Ranking 4 shapes of H₈⁷⁺

Shape I: Sites 1–8 are fixed at (0,0,2), (0,2,0), (1,1,3), (1,3,1), (2,2,2), (2,4,0), (3,3,3) and (4,4,2), in units of 1.6/√3.
Shape II: Sites 1–8 are fixed at (0,1,2), (1,0,3), (1,2,1), (2,1,0), (3,0,1), (4,1,2), (4,3,0) and (5,2,1), in units of 1.6/√3.
Shape III: Sites 1–8 are fixed at (0,2,3), (1,3,4), (2,2,1), (2,4,3), (3,1,0), (3,3,2), (4,0,1) and (5,1,2), in units of 1.6/√3.
Shape IV: Sites 1–8 are fixed at (0,2,3), (1,1,2), (1,3,0), (2,0,3), (2,2,1), (3,1,0), (3,3,2) and (4,4,1), in units of 1.6/√3.
Each site holds a proton. An electron in ℝ³ has H = −½Δ − Σ Zᵢ/rᵢ in atomic units, Zᵢ being the 8 charges and rᵢ its distances to them. How do I, II, III and IV rank by the ground energy E, and by E + U with the nuclear repulsion U?

Bounds are rounded outwards (lower ones down, upper ones up). Differences and the percentage come from the printed bounds.

First, each one's point group, its repulsion, and the upper bound from an atomic orbital exp(−Zᵢrᵢ) on the best site:
I (Cs): U = 7/1.6 + 10/√(20.48/3) + 4/√(28.16/3) + 4/√(48.64/3) + 2/√20.48 + 1/√(81.92/3) is in [11.134617, 11.134618]. Site 5 feels the potential 3/1.6 + 4/2.61 ≈ 3.41, and gives E ≤ −3.67.
II (C₂): U = 7/1.6 + 8/√(20.48/3) + 7/√(28.16/3) + 2/√(40.96/3) + 2/√20.48 + 2/4.8 is in [11.121505, 11.121506]. Site 4 feels the potential 2/1.6 + 3/2.61 + 2/3.06 ≈ 3.05, and gives E ≤ −3.39.
III (C₂): U = 7/1.6 + 8/√(20.48/3) + 4/√(28.16/3) + 3/√(48.64/3) + 4/√20.48 + 2/4.8 is in [10.788044, 10.788045]. Site 3 feels the potential 2/1.6 + 3/2.61 + 2/3.06 ≈ 3.05, and gives E ≤ −3.39.
IV (Cs): U = 7/1.6 + 10/√(20.48/3) + 6/√(28.16/3) + 3/√(48.64/3) + 2/√20.48 is in [11.347692, 11.347693]. Site 5 feels the potential 4/1.6 + 3/2.61 ≈ 3.65, and gives E ≤ −3.86.

By Lieb's monotonicity theorem, E can't fall if none of the 28 distances shrinks.
E(II) ≤ E(III): sending II's sites 1–8 to III's 2, 1, 4, 6, 3, 5, 8, 7 stretches R₁₆ from 3.70 to 4.53, R₂₆ from 3.06 to 4.03, R₃₆ from 3.06 to 4.03, R₃₇ from 3.06 to 4.03 and R₃₈ from 3.70 to 4.53.

Write E = −k²/2. Relative to −½Δ + k²/2, each k/rᵢ has the eigenvalue 1/n on the nth shell of Sturmians (hydrogen orbitals with exponent k) about its site. Raising these to 1/(N+1) past shell N can only strengthen the attraction, and dropping them only weaken it, so finite matrices enclose E (Birman–Schwinger). The table has these enclosures, and how many of the 6 pairs they order.
N | I | II | III | IV | by E | by E+U | time
2 | [−5.75, −2.18] | [−5.73, −2.14] | [−5.73, −2.07] | [−5.77, −2.26] | 0 | 0 | 0.2 s
4 | [−4.11, −3.42] | [−4.01, −3.33] | [−3.94, −3.16] | [−4.22, −3.59] | 0 | 0 | 0.2 s
6 | [−3.993, −3.901] | [−3.883, −3.799] | [−3.78, −3.66] | [−4.121, −4.041] | 6 | 4 | 0.8 s
9 | [−3.976, −3.958] | [−3.866, −3.848] | [−3.756, −3.734] | [−4.106, −4.089] | 6 | 5 | 6.8 s

N = 9 leaves open II/IV in E + U. The ground state is invariant under its point group, and the same shells give a floor ρ under the second invariant level. So an invariant Gaussian trial function with variance σ² has Temple's E ≥ ⟨H⟩ − σ²/(ρ − ⟨H⟩).
II: 452 functions (69 s) give E ≤ ⟨H⟩ ≤ −3.859281 and σ² ≤ 8.88×10⁻⁵; with ρ = −3.14, E(II) ≥ −3.859281 − 8.88×10⁻⁵/0.719281 ≥ −3.85941.
IV: 554 functions (77 s) give E ≤ ⟨H⟩ ≤ −4.0996871 and σ² ≤ 4.27×10⁻⁵; with ρ = −3.48, E(IV) ≥ −4.0996871 − 4.27×10⁻⁵/0.6196871 ≥ −4.099757.

With the best bounds above, the differences in E are I − IV in [0.123, 0.142], II − I in [0.098, 0.117] and III − II in [0.103, 0.126]. So IV < I < II < III. The widest enclosure is 6.4% of the least difference between IV and III, 0.3436871. The differences in E + U are I − III in [0.104, 0.145], IV − I in [0.071, 0.090] and II − IV in [0.01408, 0.01429]. So III < I < IV < II. I beats II and IV beats II in spite of more repulsion.